Band bottom of a centred rectangular array of antidots with plane group c2mm

A particle in the infinite continuum has H = −∇²/(4π²) + V. The cell is spanned by perpendicular vectors of lengths 1 and 1.5, with the extra translation (1/2, 1/2). With centres in fractional coordinates, V = 6 in squares of side 0.32 (parallel to the axes) centred at (0, 0.35) and (0, 0.65); and V = 0 elsewhere. Bound its least energy E₀.

Bounds are rounded outwards (lower ones down, upper ones up), and each term in a sum's upper bound is rounded up. Percentage widths come from the printed numbers.

The squares fill f = 4×0.32²/1.5 ≈ 0.27307 of the cell. So ⟨V⟩ ≈ 1.638, its variance is σ² ≈ 7.146, and 0 ≤ E₀ ≤ 1.64. Wave vectors are listed in the reciprocal basis, so exp(2πi G·r) is periodic for integers G = (h, j) with h + j even, and |G|² = h² + (4/9)j². The ground state is periodic, and every wave but the constant has kinetic energy t = |G|² ≥ 13/9. Temple's bound fails, since 13/9 doesn't exceed ⟨V⟩. Capping all those t at 13/9 lowers H to 13/9 + V minus 13/9 times the projector on the constant. So E is a lower bound if 13/9 + V − E is positive, with harmonic mean at least 13/9. At E = 0.33 that mean is 1/(0.27307/(13/9 + 5.67) + 0.72693/(13/9 − 0.33)) ≈ 1.448.

The Fourier coefficients are V(G) = V f F S, where F is the product of sin x/x at x = π × side × each Cartesian component of G, and S is the mean of exp(−2πi G·r) over the centres. Let w sum |V(G)|² over a set of equivalent G, so that by Parseval the w total σ². Off the constant, H ≥ t, so by the Schur complement any E below 13/9 with Σ w/(t − E) ≤ ⟨V⟩ − E is a lower bound. Try E = −0.41, with F and w calculated from unrounded values:

G | count | t | F | S | w | w/(t + 0.41) ≤
(1, 1) | 4 | 13/9 | 0.778 | −0.588 | 2.248 | 1.213
(0, 2) | 2 | 16/9 | 0.726 | −0.309 | 0.270 | 0.124
(2, 0) | 2 | 4 | 0.450 | 1 | 1.087 | 0.247
(1, 3) | 4 | 5 | 0.378 | 0.951 | 1.387 | 0.257
(2, 2) | 4 | 52/9 | 0.327 | −0.309 | 0.110 | 0.018
(0, 4) | 2 | 64/9 | 0.166 | −0.809 | 0.0967 | 0.013
(3, 1) | 4 | 85/9 | 0.039 | −0.588 | 0.00550 | 0.001
(2, 4) | 4 | 100/9 | 0.075 | −0.809 | 0.0392 | 0.004

The remaining 1.903, or 27% of σ², has t ≥ 109/9 and adds at most 0.152. The total, 2.029, is under ⟨V⟩ − E ≥ 2.048, so E₀ ≥ −0.41, which is worse than 0.33, and even than min V.

Now keep all waves below t = Λ, and write [g] for a function's matrix in them. Schur's bound subtracts ([V²] − [V]²)/(Λ − E) from [V]. Capping the kinetic energy at Λ replaces [V] by [1/(Λ + V − E)]⁻¹ − Λ + E, since a positive g is at least [1/g]⁻¹. Either way, E is a lower bound if t plus that matrix has no eigenvalue below E.

waves | Λ | Ritz (upper) | Schur | capped | width/(⟨V⟩ − E₀) | time
1 | 13/9 | 1.64 | −1.14 | 0.33 | 123% | 3 ms
7 | 4 | 0.63 | 0.26 | 0.49 | 13% | 2 ms
23 | 100/9 | 0.587 | 0.525 | 0.545 | 3.9% | 3 ms
69 | 277/9 | 0.5731 | 0.5635 | 0.5646 | 0.80% | 7 ms
201 | 85 | 0.5713 | 0.5691 | 0.5691 | 0.21% | 39 ms
597 | 256 | 0.57074 | 0.57031 | 0.57032 | 0.039% | 0.5 s

So 0.57032 ≤ E₀ ≤ 0.57074. From 69 waves on, the width falls about as Λ^−1.4. The Ritz state has kinetic energy 0.39, and 2.9% of its weight in the squares, which fill 27%.

Second-order perturbation theory has Σw/t ≈ 1.556 + 0.152 + 0.272 + 0.277 + 0.019 + 0.014 + 0.001 + 0.004, plus at most 0.158. Its energy, in [−0.82, −0.65], is provably too low.

At other strengths:

V scaled by | ⟨V⟩ | capped, one wave | E₀ from 201 waves
−1 | −1.64 | −5.03 | [−3.772, −3.763]
0.25 | 0.41 | 0.21 | [0.289, 0.291]
1 | 1.64 | 0.33 | [0.5691, 0.5713]
4 | 6.55 | 0.37 | [0.750, 0.760]